Weighted clusters for the transverse-field Ising ferromagnet on a six-coordinated tetragonal net, J = (−1, −0.2), h = 2

Spins 1/2 with Pauli matrices X, Y, Z sit on an infinite six-coordinated tetragonal net. Its 3D cell has eight sites (A1 to A8), and A5(0,1,0) is A5 shifted by (0,1,0) cells. Each cell's 24 bonds form two symmetry classes:
class 1, J₁ = −1: A1–A5, A1–A5(0,1,0), A2–A3, A2–A3(−1,0,0), A4–A7(0,1,0), A4–A7(1,1,0), A6–A8, A6–A8(0,−1,0) (making chains)
class 2, J₂ = −0.2: A1–A2, A1–A2(1,1,1), A1–A4, A1–A4(0,1,1), A2–A8, A2–A8(1,0,1), A3–A5(1,0,0), A3–A5(0,−1,−1), A3–A6, A3–A6(1,0,1), A4–A8(1,0,0), A4–A8(1,0,1), A5–A7, A5–A7(0,1,1), A6–A7, A6–A7(0,0,−1) (making separate nets)
H = Σ J ZᵢZⱼ − h Σ Xᵢ counts each bond once, with h = 2. Bound the ground-state energy per site, e.

Bounds are rounded outwards (lower ones down, upper ones up). Unless stated otherwise, gaps and percentages come from the printed numbers.

Let z₁, z₂ be the means of ⟨ZZ⟩ over each class and x that of ⟨X⟩ over the sites. Then e = −z₁ − 0.4 z₂ − 2x. A site's X term anticommutes with its half of its bonds, of norm 1.4. Their squares add, so e ≥ −√(2² + 1.4²) ≥ −2.4414.

Any state bounds e from above. These repeat a unit along the given cell vectors, perhaps with commuting or disjoint gates on top, so that interval arithmetic can evaluate them on the infinite lattice.
optimized unit | repeated by | e ≤
eight unentangled spins | (1,0,0) (0,1,0) (0,0,1) | −2.1142
eight spins with 24 commuting gates exp(−iθSᶻSᶻ), one a bond, in local axes | (1,0,0) (0,1,0) (0,0,1) | −2.1518
two 12-site clusters | (1,1,0) (1,0,1) (1,−1,−1) | −2.1439
one 16-site cluster joined by four 4-site gates | (1,1,0) (1,0,1) (0,1,1) | −2.1526

For Anderson's cluster bound, spread one cell's total couplings, −8 for z₁, −3.2 for z₂ and −16 for x, over the matching terms in a cluster, to make an operator W. Averaged over its symmetry copies, ⟨W⟩ = 8e in the ground state, so e ≥ λ/8 for its lowest eigenvalue λ. The weights can be tuned, and other terms added with weights that cancel over equivalent places, since neither changes that average. These are six of 50 clusters tried with tuned weights, each the best trade-off of bound and simplicity in its size range, except V, picked as a weaker contrast:
I, A1 with four of its six neighbours: A1, A4, A2(1,1,1), A5, A5(0,1,0)
II, A1 with its six neighbours: A1, A4, A2(1,1,1), A2, A4(0,1,1), A5, A5(0,1,0)
III, A1 with its six neighbours and two further sites: A1, A4, A2(1,1,1), A2, A4(0,1,1), A5, A5(0,1,0), A7(0,1,0), A3(0,1,1)
IV, A1 with its six neighbours and four further sites: A1, A4, A2(1,1,1), A2, A4(0,1,1), A5, A5(0,1,0), A7(0,1,0), A3(0,1,1), A3, A7(1,2,1)
V, a hexagon with four of its 20 neighbours and one further site: A1, A2, A8, A4(−1,0,0), A7(0,1,0), A4, A5, A6, A7, A5(0,0,−1), A6(0,1,1)
VI, A1 with its six neighbours and five further sites: A1, A4, A2(1,1,1), A7(0,1,0), A3(0,1,1), A6(0,1,1), A5, A5(0,1,0), A2, A4(0,1,1), A3(−1,0,0), A7(0,2,1)

The table has certified lower bounds on e, with the number of free weights in brackets. The gap is from a row's best bound to the best trial state's energy, relative to that energy's magnitude, 2.1526.
cluster | sites | bonds by class | equal weights | tuned weights | added pair terms | added three-site terms | gap | seconds
I | 5 | 2+2 | −2.3695 | −2.2365 (2) | none free | none free | 3.9% | <0.1
II | 7 | 2+4 | −2.4597 | −2.2171 (4) | −2.2171 (6) | none free | 3.0% | 0.1
III | 9 | 4+6 | −2.3278 | −2.2111 (7) | −2.2064 (19) | −2.2063 (47) | 2.5% | 1
IV | 11 | 6+6 | −2.2845 | −2.2074 (9) | −2.2011 (32) | not run | 2.3% | 3
V | 11 | 4+8 | −2.3602 | −2.2221 (10) | −2.2022 (45) | not run | 2.3% | 4
VI | 12 | 6+10 | −2.2859 | −2.2064 (12) | −2.1964 (48) | not run | 2.0% | 10
On VI, tuned weights close 60% of the gap from −2.2859 and added pair terms 7.5%.

Number the sites of III from 1 to 9. Each row's terms share its weight evenly.
for | terms | equal weight | mean in a ground state of that W | tuned weight
z₁ | 1–6, 1–7 | −4 | 0.600 | −7.6
z₁ | 2–8, 3–9 | −4 | 0.535 | −0.4
z₂ | 1–2, 1–3 | −16/15 | 0.355 | −1.6
z₂ | 1–4, 1–5 | −16/15 | 0.205 | −1.3
z₂ | 6–9, 7–8 | −16/15 | 0.328 | −0.3
x | 1 | −16/9 | 0.629 | −9.7
x | 2, 3 | −32/9 | 0.814 | −1.1
x | 4, 5 | −32/9 | 0.977 | −0.5
x | 6, 7 | −32/9 | 0.772 | −4.4
x | 8, 9 | −32/9 | 0.817 | −0.3
Equal weights let x be 0.629 on site 1 but 0.977 on the equivalent site 4. Tuning gives these two terms the weights −9.7 and −0.25, and both means become 0.835 in a mixture of the tuned W's lowest states. With these rounded weights, interval Cholesky factorization proves W ≥ −17.6891, so e ≥ −2.2112. The table's −2.2111 comes from a separate certificate, with the weights tuned to seven decimals.

That optimum still tells apart operators that the lattice makes equivalent. Added terms equalize the sets (a) and (b) in turn, each the best of up to four tried, using two of the twelve further free weights.
set | added terms | mean just before its turn | weight
(a) | Z₁Z₈, Z₁Z₉ | 0.236 | −1.3
(a) | Z₄Z₆, Z₅Z₇ | 0.309 | 1.3
(b) | Y₁Y₈, Y₁Y₉ | −0.023 | −0.6
(b) | Y₄Y₆, Y₅Y₇ | 0.004 | 0.6
The ten earlier weights are now −7.7, −0.3, −1.2, −2.1, 0.1, −11.1, −0.8, −0.2, −3.2, −0.7. With this rounding, W ≥ −17.6559, so e ≥ −2.2070, a gain of 0.0042. With unrounded weights, the two steps bring 74% and 26% of the gain. The table's −2.2064 comes from a separate certificate, with all 19 free weights tuned to seven decimals.

The best lower bound is the table's entry for VI with added pair terms, whose certificate isn't printed. So −2.1964 ≤ e ≤ −2.1526, which is 0.0384 to 0.0822 below the unentangled state's −2.1142. Quantum Monte Carlo on 1152 sites at temperature 1/10 gives an uncertified −2.1570 ± 0.0008, 90% of the way from the lower bound to the upper.
uncertified mean | optimum of cluster VI | best trial state | difference × coefficient in e
z₁ | 0.4124 | 0.4370 | −0.0246
z₂ | 0.2486 | 0.3267 | −0.0312
x | 0.8423 | 0.7925 | 0.0996
The last column adds up to 0.0438, which is cluster VI's gap.

Retuning cluster IV, without added terms, at other values of h gives these bounds, beside its uncertified means:
h | e ≥ | z₁ | z₂ | x
0.5 | −1.4450 | 0.97 | 0.97 | 0.18
1 | −1.5835 | 0.86 | 0.85 | 0.38
1.5 | −1.8329 | 0.66 | 0.57 | 0.63
2.5 | −2.6493 | 0.30 | 0.15 | 0.92
3 | −3.1168 | 0.23 | 0.10 | 0.95
4 | −4.0815 | 0.16 | 0.05 | 0.98
Used as a trial state at another h, the original ground state has energy e + (−x)(h − 2), which can't be below that row's bound. Since e ≤ −2.1526, h = 3 gives x ≤ (−3.1168 + 2.1526)/(−1) ≤ 0.965 and h = 1.5 gives x ≥ (−1.8329 + 2.1526)/0.5 ≥ 0.639.